Which solvable potential comes closest to the Cornell potential for strangeonium?

In the continuum in three dimensions, H = −2∇² + V(r), in GeV and GeV⁻¹, for two quarks of mass 0.5, with V(r) = −0.25/r + 0.2r. With n radial nodes, bound the levels (n = 0, ℓ = 3), (n = 0, ℓ = 4), (n = 0, ℓ = 6) and (n = 2, ℓ = 3) by pointwise comparison with solvable potentials. Errors, in brackets, are relative to the kinetic energy.

Bounds are rounded outwards (lower ones down, upper ones up). Errors and the gap come from the printed numbers.

Let U be V plus the centrifugal term. If U − W ≥ c everywhere, min–max puts each level above c plus W's level, and U − W ≤ c puts it below. Each c is proved in interval arithmetic, for rounded parameters. Only some of the forms tried are listed. On each side the last is the best, leaving aside any that barely improves on a simpler one. Errors are measured from the middle of the node count's interval.

For n = 0, ℓ = 3, U = −0.25/r + 0.2r + 24/r², and a validated node count gives 2.13922 < E < 2.13923, with a kinetic energy near 0.738.
- The Coulomb form, W = 2[s(s − 1)/r² − b/r], has the level 2[−b²/(2n + 2s)²]. With s = 4 and b = 4.73: W = 24/r² − 9.46/r and U − W ≥ 2.7144, tightest at r ≈ 6.8. Adding 2[−(4.73/8)²] ≈ −0.6992 gives E ≥ 2.015 (17%).
- The Pöschl–Teller form, W = 2[α²s(s − 1)/sinh²(αr) − α²b(b + 1) sech²(αr)], has the level 2[−α²(b − s − 2n)²] if b > s + 2n. With α = 0.076, s = 3.76 and b = 16.4: W = 0.1198820352/sinh²(0.076r) − 3.29647872 sech²(0.076r) and U − W ≥ 3.98142, tightest at r ≈ 5.0 and 8.8. Adding 2[−(0.076·12.64)²] ≈ −1.84566 gives E ≥ 2.1357 (0.48%).
- From below, the search found no gain from moving s away from 4 in the Coulomb form.
- The oscillator form, W = 2[s(s − 1)/r² + b²r²], has the level 2[b(4n + 2s + 1)]. With s = 4 and b = 0.0832: W = 24/r² + 0.01384448r² and U − W ≤ 0.6881, tightest at r ≈ 7.4. Adding 2[0.0832·9] ≈ 1.4976 gives E ≤ 2.186 (6.3%).
- The trigonometric Rosen–Morse form, W = 2[s(s − 1)α²/sin²(αr) − bα cot(αr)], has the level 2[−b²/(2n + 2s)² + α²(n + s)²] inside a wall at π/α. With α = 0.14, s = 5.08 and b = 5.03: W = 0.81247488/sin²(0.14r) − 1.4084 cot(0.14r) and U − W ≤ 1.62462, tightest at r ≈ 5.1 and 9.1. Adding 2[0.7112² − (5.03/10.16)²] ≈ 0.52140 gives E ≤ 2.1461 (0.93%).
- From above, the search found no gain from moving s away from 4 in the oscillator form.
The gap is 1.4%. This is how far the two best curves lie from U:
r | 3.8 | 5.3 | 7.1 | 9.1 | 11
probability inside r | 2% | 15% | 50% | 85% | 97%
Pöschl–Teller, below | 0.0129 | 0.0002 | 0.0018 | 0.0004 | 0.0132
trigonometric Rosen–Morse, above | 0.0332 | 0.0003 | 0.0038 | 9×10⁻⁶ | 0.0189

For n = 0, ℓ = 4, U = −0.25/r + 0.2r + 40/r², and a validated node count gives 2.46484 < E < 2.46485, with a kinetic energy near 0.843.
- Coulomb, with s = 5 and b = 6.32: W = 40/r² − 12.64/r and U − W ≥ 3.1483, tightest at r ≈ 7.9. Adding 2[−(6.32/10)²] ≈ −0.7988 gives E ≥ 2.349 (14%).
- Pöschl–Teller, with α = 0.065, s = 4.71 and b = 20.8: W = 0.147656145/sinh²(0.065r) − 3.831568 sech²(0.065r) and U − W ≥ 4.64957, tightest at r ≈ 6.0. Adding 2[−(0.065·16.09)²] ≈ −2.18760 gives E ≥ 2.4619 (0.35%).
- Oscillator, with s = 5 and b = 0.0774: W = 40/r² + 0.01198152r² and U − W ≤ 0.805, tightest at r ≈ 8.5. Adding 2[0.0774·11] ≈ 1.7028 gives E ≤ 2.508 (5.1%).
- Trigonometric Rosen–Morse, with α = 0.12, s = 6.37 and b = 6.86: W = 0.98515872/sin²(0.12r) − 1.6464 cot(0.12r) and U − W ≤ 1.88115, tightest at r ≈ 6.2 and 10. Adding 2[0.7644² − (6.86/12.74)²] ≈ 0.58873 gives E ≤ 2.4699 (0.60%).

For n = 0, ℓ = 6, U = −0.25/r + 0.2r + 84/r², and a validated node count gives 3.05799 < E < 3.05800, with a kinetic energy near 1.04.
- Coulomb, with s = 7 and b = 10: W = 84/r² − 20/r and U − W ≥ 3.974, tightest at r ≈ 9.9. Adding 2[−(10/14)²] ≈ −1.020 gives E ≥ 2.95 (10%).
- Pöschl–Teller, with α = 0.051, s = 6.58 and b = 30: W = 0.1909987128/sinh²(0.051r) − 4.83786 sech²(0.051r) and U − W ≥ 5.9096, tightest at r ≈ 8.1 and 12. Adding 2[−(0.051·23.42)²] ≈ −2.85328 gives E ≥ 3.0563 (0.16%).
- Oscillator, with s = 7 and b = 0.0703: W = 84/r² + 0.00988418r² and U − W ≤ 0.9872, tightest at r ≈ 10. Adding 2[0.0703·15] ≈ 2.1090 gives E ≤ 3.097 (3.8%).
- Trigonometric Rosen–Morse, with α = 0.098, s = 8.78 and b = 10.2: W = 1.3120677472/sin²(0.098r) − 1.9992 cot(0.098r) and U − W ≤ 2.25568, tightest at r ≈ 12. Adding 2[0.86044² − (10.2/17.56)²] ≈ 0.80590 gives E ≤ 3.0616 (0.35%).

For n = 2, ℓ = 3, U = −0.25/r + 0.2r + 24/r², and a validated node count gives 3.2040 < E < 3.2041, with a kinetic energy near 1.09.
- Coulomb, with s = 4 and b = 8.07: W = 24/r² − 16.14/r and U − W ≥ 3.565, tightest at r ≈ 8.9. Adding 2[−(8.07/12)²] ≈ −0.905 gives E ≥ 2.66 (50%).
- Pöschl–Teller, with α = 0.058, s = 3.71 and b = 25.6: W = 0.0676439848/sinh²(0.058r) − 4.58149888 sech²(0.058r) and U − W ≥ 5.3419, tightest at r ≈ 4.5 and 14. Adding 2[−(0.058·17.89)²] ≈ −2.1533 gives E ≥ 3.188 (1.5%).
- Oscillator, with s = 4 and b = 0.0667: W = 24/r² + 0.00889778r² and U − W ≤ 1.102, tightest at r ≈ 11. Adding 2[0.0667·17] ≈ 2.268 gives E ≤ 3.37 (15%).
- Trigonometric Rosen–Morse, with α = 0.11, s = 5.67 and b = 7.66: W = 0.64078938/sin²(0.11r) − 1.6852 cot(0.11r) and U − W ≤ 2.3155, tightest at r ≈ 4.8 and 14. Adding 2[0.8437² − (7.66/15.34)²] ≈ 0.9250 gives E ≤ 3.241 (3.4%).

By these comparisons, the step from (n = 0, ℓ = 6) up to (n = 2, ℓ = 3) is between 0.126 and 0.185, which proves their order.